A two-dimensional exciton moving across a magnetic field

An electron and a hole with mass ratio m_h/m_e = 1.5 have pseudomomentum K = 0.25 across a field B = 1, which puts their guiding centres K/B = 0.25 apart. In units with reduced mass and Coulomb coupling 1, their relative motion has H = ½(p + A)² + 0.12(x − 0.25)² + 0.12y² − 1/r, with A = (−0.1y, 0.1x). Enclose E, the lowest level, in the 2D continuum.

Bounds, including intermediate ones, are rounded outwards (lower ones down, upper ones up), and each ε up to which W ≥ 0 is proved is rounded down. Gaps and percentages come from the printed numbers.

Expanded, H = H₀ − 1/r with H₀ = ½p² + 0.125r² − 0.06x + 0.1L_z + 0.0075. Its normal modes have Ω⁴ − 0.52Ω² + 0.0576 = 0, or Ω = 0.4 and 0.6. So its spectrum starts at E₀ = 0.5.

By the diamagnetic inequality, 0.49(p + A)² − 1/r ≥ −2/0.98. The rest of H is at least 0.069, so E ≥ −1.972. Giving 0.47p² to the attraction puts its level n = 1/2 at −2/0.94. Then H₀ − 0.47p² has Ω⁴ − 0.05Ω² + 2.500e-5 = 0, or Ω = 0.02247 and 0.2225; and a classical minimum of −0.0141, so it's at least 0.108. Together, E ≥ −2.020. From above, the trial function e^(−λr) with n, m = 1/2, 0 has ⟨H⟩ = 0.5λ² − 2λ + 0.0075 + 0.1875/λ², and λ = 2 gives E ≤ −1.945.

To prove E ≥ ε, show that H − ε has no negative eigenvalue. For a share t of the kinetic energy, write H − ε = [t(p² + λ²)/2 − 1/r] + W. The bracket is diagonal in the Sturmians, which are Coulomb functions with the common exponent λ and ⟨1/r⟩ = 1. Its entries are tλn − 1, with n = radial nodes + |m| + ½, so only the first few are negative. If W ≥ 0, then W ≥ WP(PWP)⁻¹PW for any projector P (Aronszajn), and with P on a few Sturmians that leaves a finite matrix. For one function φ, with w = ⟨s, Wφ⟩ on each Sturmian s, the determinant changes sign, so that one negative eigenvalue is lifted, if ⟨φ, Wφ⟩ + Σw²/(tλn − 1) < 0. Sturmians left out of a table have w = 0.

Take t = 0.876, λ = 2.2 and ε = −1.949. Then H₀ − 0.438p² has Ω⁴ − 0.082Ω² + 0.000441 = 0, or Ω = 0.0760682 and 0.276068; and a classical minimum of −0.00312857, so it's at least 0.17293. That is at least ε + tλ²/2 = 0.17092, so W ≥ 0. For the single Sturmian φ with n, m = 1/2, 0, which L_z annihilates,
  Wφ = [0.1364/r − 0.4635 + 0.125r² − 0.06x]φ.
The table has each operator's element between s and φ at λ = 1. By scaling, w is their sum with the weights −0.4635/2.2 ≈ −0.21068, 0.125/2.2³ ≈ 0.011739 and −0.06/2.2² ≈ −0.012397, plus 0.1364 for s = φ.
s (n, m) | overlap | r² | x | w | tλn − 1 | w²/(tλn − 1)
1/2, 0 | 1/2 | 3/4 | 0 | 0.03986 | −0.0364 | −0.04365
3/2, 0 | −1/2 | −9/4 | 0 | 0.07893 | 1.8908 | 0.003295
3/2, 1 | 0 | 0 | 3√2/8 | −0.006575 | 1.8908 | 2.3e-5
3/2, −1 | 0 | 0 | 3√2/8 | −0.006575 | 1.8908 | 2.3e-5
5/2, 0 | 0 | 9/4 | 0 | 0.02641 | 3.818 | 1.8e-4
5/2, 1 | 0 | 0 | −√6/8 | 0.003796 | 3.818 | 3.8e-6
5/2, −1 | 0 | 0 | −√6/8 | 0.003796 | 3.818 | 3.8e-6
7/2, 0 | 0 | −3/4 | 0 | −0.008804 | 5.7452 | 1.3e-5
The last column and ⟨φ, Wφ⟩ = 0.03986 add up to −2.5e-4 < 0. That lifts the bracket's only negative entry, so E ≥ −1.949.

Now P takes all Sturmians with n ≤ N. The upper bound is Rayleigh–Ritz's in the same shells, with its own λ, and both are checked in interval arithmetic.
N | functions | λ | t | lower | upper | gap/binding | seconds, given λ
1/2 | 1 | 2.1 | 0.935 | −1.94801 | −1.9456 | 9.8e-4 | 0.02
3/2 | 4 | 2.5 | 0.709 | −1.947947 | −1.947830 | 4.8e-5 | 0.02
5/2 | 9 | 2 | 0.95 | −1.9479060 | −1.947880 | 1.1e-5 | 0.01
9/2 | 25 | 2 | 0.95 | −1.94790271 | −1.94790247 | 9.8e-8 | 0.01
The binding energy obeys 2.44790247 ≤ E₀ − E ≤ 2.44790271, and relative gaps use its lower end. The earlier lower bounds fall short of the best upper one by 0.98% (diamagnetic inequality), 2.9% (shared kinetic energy) and 0.045% (one-function projection).

Perturbation theory from −2 adds 0.054375 at first order, and −0.002426 (|m| = 0) and −2.953e-4 (|m| = 1) at second order. Its total, −1.948346, is below the best lower bound by 0.018% of the binding energy.

At N = 5/2 and λ = 2, a small t leaves more Sturmians with tλn < 1, and a large t makes W ≥ 0 fail sooner:
t | 1/(tλ) | W ≥ 0 is proved up to ε = | lower
0.1 | 5.00 | 0.274 | none found
0.2 | 2.50 | 0.047 | −1.94821
0.5 | 1.00 | −0.647 | −1.947939
0.95 | 0.526 | −1.817 | −1.9479060

The best Ritz function's moments (uncertified), with the first trial's in brackets, are ⟨1/r⟩ ≈ 4.08 (4.00), ⟨x²⟩ ≈ 0.173 (0.188), ⟨y²⟩ ≈ 0.172 (0.188), ⟨x⟩ ≈ 0.00810 (0) and ⟨L_z⟩ ≈ −8.58e-6 (0). The weights of abs(m) = 0, 1 and 2 are 0.99989, 1.0e-4 and 1.5e-8.

Varying K/B, which leaves E₀ the same:
K/B | binding at least | at most
0.025 | 2.4550 | 2.4551
0.15 | 2.4525 | 2.4526
0.25 | 2.4479 | 2.4480
0.325 | 2.4428 | 2.4429

The lowest level of H + gx is concave in g, and its slope is the mean ⟨x⟩. So the chords between lower bounds at ±g and E ≤ −1.94790247 enclose that mean.
g | lower at g | lower at −g | mean ≥ | ≤
0.02 | −1.94776772 | −1.94809183 | 0.0067 | 0.0095
0.002 | −1.94788678 | −1.94791919 | 0.00784 | 0.00836
0.0002 | −1.94790110 | −1.94790434 | 0.0068 | 0.0094
The exciton's velocity is dE/dK = 0.24·(0.25 − ⟨x⟩), so 0.05799 ≤ dE/dK ≤ 0.05812, against 0.06 without the field.